How strongly is ⁹Be–⁴⁰Ar bound?

Let ρ = r/(4.3 Å) > 0 be the scaled separation in ⁹Be–⁴⁰Ar, and u = 1/ρ. At rotational quantum number J, in cm⁻¹,

H = −B d²/dρ² + BJ(J + 1)u² + V, B = 0.124, V = −58.8u⁶ − 141.4u⁸ + 144.3u¹⁰.

B belongs to the reduced mass 7.354 daltons. V was fitted to counterpoise-corrected CCSD(T) energies in a diffuse triple-zeta basis from 3.7 to 9.7 Å (rms error 3% of the depth), so its coefficients are not the true long-range constants. The rounded numbers define H, whose continuum starts at 0.

Bound the lowest energy E at J = 0, and find the highest J at which H has a negative eigenvalue. All claims are about this model, not about experiment.

Bounds, including the tabulated min U and any figure marked "at least" or "at most", are rounded outwards (lower ones down, upper ones up). The percentages below come from the printed numbers.

V is lowest at u = 1.0114 (r = 4.252 Å), so E ≥ −56.15. The harmonic quantum there is 31.81. For any W(u), H = B(−d/dρ + W)(d/dρ + W) + U at J = 0, with U = V − 0.124(W² + u² dW/du), so E ≥ min U. The wall 144.3u¹⁰ keeps U bounded below only if W has degree at most 5, with a top coefficient of at most 34.2 in size. With a constant and one power, the bounds and their slack (the distance to the best upper bound below, −41.49205) are:

W | min U | slack/zero-point energy (14.7)
20 − 20u | −54 | 85%
20 − 20u² | −51.1 | 65%
19.7 − 20u³ | −48.6 | 48%
19.2 − 20u⁴ | −46.1 | 31%
18.7 − 20.4u⁵ | −43.7 | 15%

The best of these has U ≈ −43.362 + 94.607u⁵ − 46.152u⁶ − 141.400u⁸ + 92.696u¹⁰, with minima −43.36 at u = 0 and −43.64 at u = 1.01. Each row below adds the power for which the search found the highest bound (the time is for its last solution alone):

added | W | min U | slack | time
u³ | 16.2517 + 14.4448u³ − 32.6826u⁵ | −41.507 | 0.10% | 400 ms
u² | 17.5255 − 6.4446u² + 20.94u³ − 34.0077u⁵ | −41.5003 | 0.056% | 400 ms
u⁴ | 18.29357 − 11.2411u² + 27.5859u³ − 2.7295u⁴ − 33.896u⁵ | −41.4973 | 0.036% | 200 ms
u | 3.260345 + 85.17297u − 196.847297u² + 223.649774u³ − 103.54665u⁴ − 13.676407u⁵ | −41.49225 | 0.0014% | 200 ms

From above, ρ^120 exp(−116.7ρ) has ⟨uⁿ⟩ = 233.4ⁿ(240 − n)!/240!. Its kinetic energy is 7.066 and ⟨V⟩ = −52.975 − 127.283 + 132.035, so E ≤ −41.15. With the same exponential, Ritz's method gives −41.478 with ρ^119 to ρ^122, −41.49197 with ρ^117 to ρ^126 and −41.49205 with ρ^110 to ρ^139. The dissociation energy of ⁹Be–⁴⁰Ar thus lies in [41.49205, 41.49225] cm⁻¹, at least 73.8% of the well's depth. The harmonic level, min V plus half the quantum or −40.245, is too high by at least 1.2.

Rotation unbinds the pair once 0.124J(J + 1) + U/u² ≥ 0 everywhere. With W = 0, V/u² ≥ −56.77, which rules out J ≥ 21. With W = 18.9u − 24u⁵,

U/u² ≈ −46.638 + 68.573u⁴ − 141.400u⁶ + 72.876u⁸ ≥ −46.653,

and 0.124·19·20 = 47.12 rules out J ≥ 19. At J = 18, 60 powers of ρ give an energy of at most −2.62. So the last bound rotational level of ⁹Be–⁴⁰Ar has J = 18.

Gaps and ratios use the printed bounds unless stated. Intermediate decimals and uncertified values are each rounded from full precision, but the harmonic level uses the printed min V and quantum. The final lower bound is that of the W with 6 adjustable terms.